A ferromagnet with one antiferromagnetic bond on a graph of eight sites and twelve bonds

For spins ½, Dᵢⱼ = 1/4 − Sᵢ·Sⱼ projects a pair on its singlet. Up to which K is the polarized state, of energy 0, a ground state?
  (a) H = 2D₁₂ + 2D₁₃ + 2D₂₄ + D₂₅ + D₂₆ + 2D₃₄ + D₃₅ + 2D₅₇ + 2D₅₈ + 2D₆₇ + 2D₆₈ − K·D₃₆
  (b) H = 3D₁₂ + 3D₁₃ + 2D₂₅ + 2D₂₆ + 3D₃₄ + 2D₃₅ + 2D₃₆ + 3D₅₇ + 3D₅₈ + 3D₆₇ + 3D₆₈ − K·D₂₄
  (c) H = D₁₂ + D₁₃ + D₂₄ + 2D₂₅ + 2D₂₆ + D₃₄ + 2D₃₅ + 2D₃₆ + D₅₈ + D₆₇ + D₆₈ − K·D₅₇

Bounds are rounded outwards (lower ones down, upper ones up).

(a) By the octopus inequality of Caputo, Liggett and Richthammer, a star of positive couplings obeys Σᵢ JᵢDₖᵢ ≥ Σ JᵢJⱼDᵢⱼ/ΣJ, summed over the pairs of its ends, just as a star of conductances equals a mesh. Remove sites 1, 4, 7, 8, 2 and 5 in turn:
  2D₁₂ + 2D₁₃ ≥ D₂₃
  2D₂₄ + 2D₃₄ ≥ D₂₃, making 2D₂₃
  2D₅₇ + 2D₆₇ ≥ D₅₆
  2D₅₈ + 2D₆₈ ≥ D₅₆, making 2D₅₆
  2D₂₃ + D₂₅ + D₂₆ ≥ (1/2)D₃₅ + (1/2)D₃₆ + (1/4)D₅₆, making (3/2)D₃₅ and (9/4)D₅₆
  (3/2)D₃₅ + (9/4)D₅₆ ≥ (9/10)D₃₆, making (7/5)D₃₆
So H ≥ (7/5 − K)D₃₆, whatever the number of flipped spins.

One flipped spin with amplitudes cᵢ has 2⟨ψ|Dᵢⱼ|ψ⟩ = (cᵢ − cⱼ)². Take the network's voltages, in reverse order: c₃ = 5, c₆ = 0,
  c₅ = (2c₃ + 3c₆)/5 = 2
  c₂ = (c₅ + c₆ + 2c₃)/4 = 3
  c₈ = (c₅ + c₆)/2 = 1
  c₇ = (c₅ + c₆)/2 = 1
  c₄ = (c₂ + c₃)/2 = 4
  c₁ = (c₂ + c₃)/2 = 4
Then 2⟨ψ|H|ψ⟩ = 2·1² + 2·1² + 2·1² + 1² + 3² + 2·1² + 3² + 2·1² + 2·1² + 2·1² + 2·1² − 5²K = 35 − 25K. The threshold is exactly K = 7/5 = 1.4.

Subtracting the mean of c leaves this unchanged, and makes the squared norm 72 − 20²/8 = 22. At K = 2, then, the ground-state energy is at least 7/5 − 2 = −3/5 = −0.6 and at most (35 − 50)/(2·22) = −15/44 ≤ −0.3409. Numerically (uncertified) it is −0.379.

(b) Remove sites 1, 7, 8, 5, 6 and 3 in turn:
  3D₁₂ + 3D₁₃ ≥ (3/2)D₂₃
  3D₅₇ + 3D₆₇ ≥ (3/2)D₅₆
  3D₅₈ + 3D₆₈ ≥ (3/2)D₅₆, making 3D₅₆
  2D₂₅ + 2D₃₅ + 3D₅₆ ≥ (4/7)D₂₃ + (6/7)D₂₆ + (6/7)D₃₆, making (29/14)D₂₃, (20/7)D₂₆ and (20/7)D₃₆
  (20/7)D₂₆ + (20/7)D₃₆ ≥ (10/7)D₂₃, making (7/2)D₂₃
  (7/2)D₂₃ + 3D₃₄ ≥ (21/13)D₂₄
So H ≥ (21/13 − K)D₂₄.

The voltages are c₂ = 13, c₄ = 0,
  c₃ = (6c₄ + 7c₂)/13 = 7
  c₆ = (c₂ + c₃)/2 = 10
  c₅ = (2c₂ + 2c₃ + 3c₆)/7 = 10
  c₈ = (c₅ + c₆)/2 = 10
  c₇ = (c₅ + c₆)/2 = 10
  c₁ = (c₂ + c₃)/2 = 10
Then 2⟨ψ|H|ψ⟩ = 3·3² + 3·3² + 2·3² + 2·3² + 3·7² + 2·3² + 2·3² − 13²K = 273 − 169K. The threshold is exactly K = 21/13 ≈ 1.6154.

The squared norm becomes 718 − 70²/8 = 211/2. At K = 2, then, the ground-state energy is at least 21/13 − 2 = −5/13 ≥ −0.3847 and at most (273 − 338)/(2·(211/2)) = −65/211 ≤ −0.3080. Numerically it is −0.315.

(c) Remove sites 1, 4, 8, 2, 3 and 6 in turn:
  D₁₂ + D₁₃ ≥ (1/2)D₂₃
  D₂₄ + D₃₄ ≥ (1/2)D₂₃, making D₂₃
  D₅₈ + D₆₈ ≥ (1/2)D₅₆
  D₂₃ + 2D₂₅ + 2D₂₆ ≥ (2/5)D₃₅ + (2/5)D₃₆ + (4/5)D₅₆, making (12/5)D₃₅, (12/5)D₃₆ and (13/10)D₅₆
  (12/5)D₃₅ + (12/5)D₃₆ ≥ (6/5)D₅₆, making (5/2)D₅₆
  (5/2)D₅₆ + D₆₇ ≥ (5/7)D₅₇
So H ≥ (5/7 − K)D₅₇.

The voltages are c₅ = 7, c₇ = 0,
  c₆ = (2c₇ + 5c₅)/7 = 5
  c₃ = (c₅ + c₆)/2 = 6
  c₂ = (2c₅ + 2c₆ + c₃)/5 = 6
  c₈ = (c₅ + c₆)/2 = 6
  c₄ = (c₂ + c₃)/2 = 6
  c₁ = (c₂ + c₃)/2 = 6
Then 2⟨ψ|H|ψ⟩ = 2·1² + 2·1² + 2·1² + 2·1² + 1² + 5² + 1² − 7²K = 35 − 49K. The threshold is exactly K = 5/7 ≈ 0.7143.

The squared norm becomes 254 − 42²/8 = 67/2. At K = 1, then, the ground-state energy is at least 5/7 − 1 = −2/7 ≥ −0.2858 and at most (35 − 49)/(2·(67/2)) = −14/67 ≤ −0.2089. Numerically it is −0.215.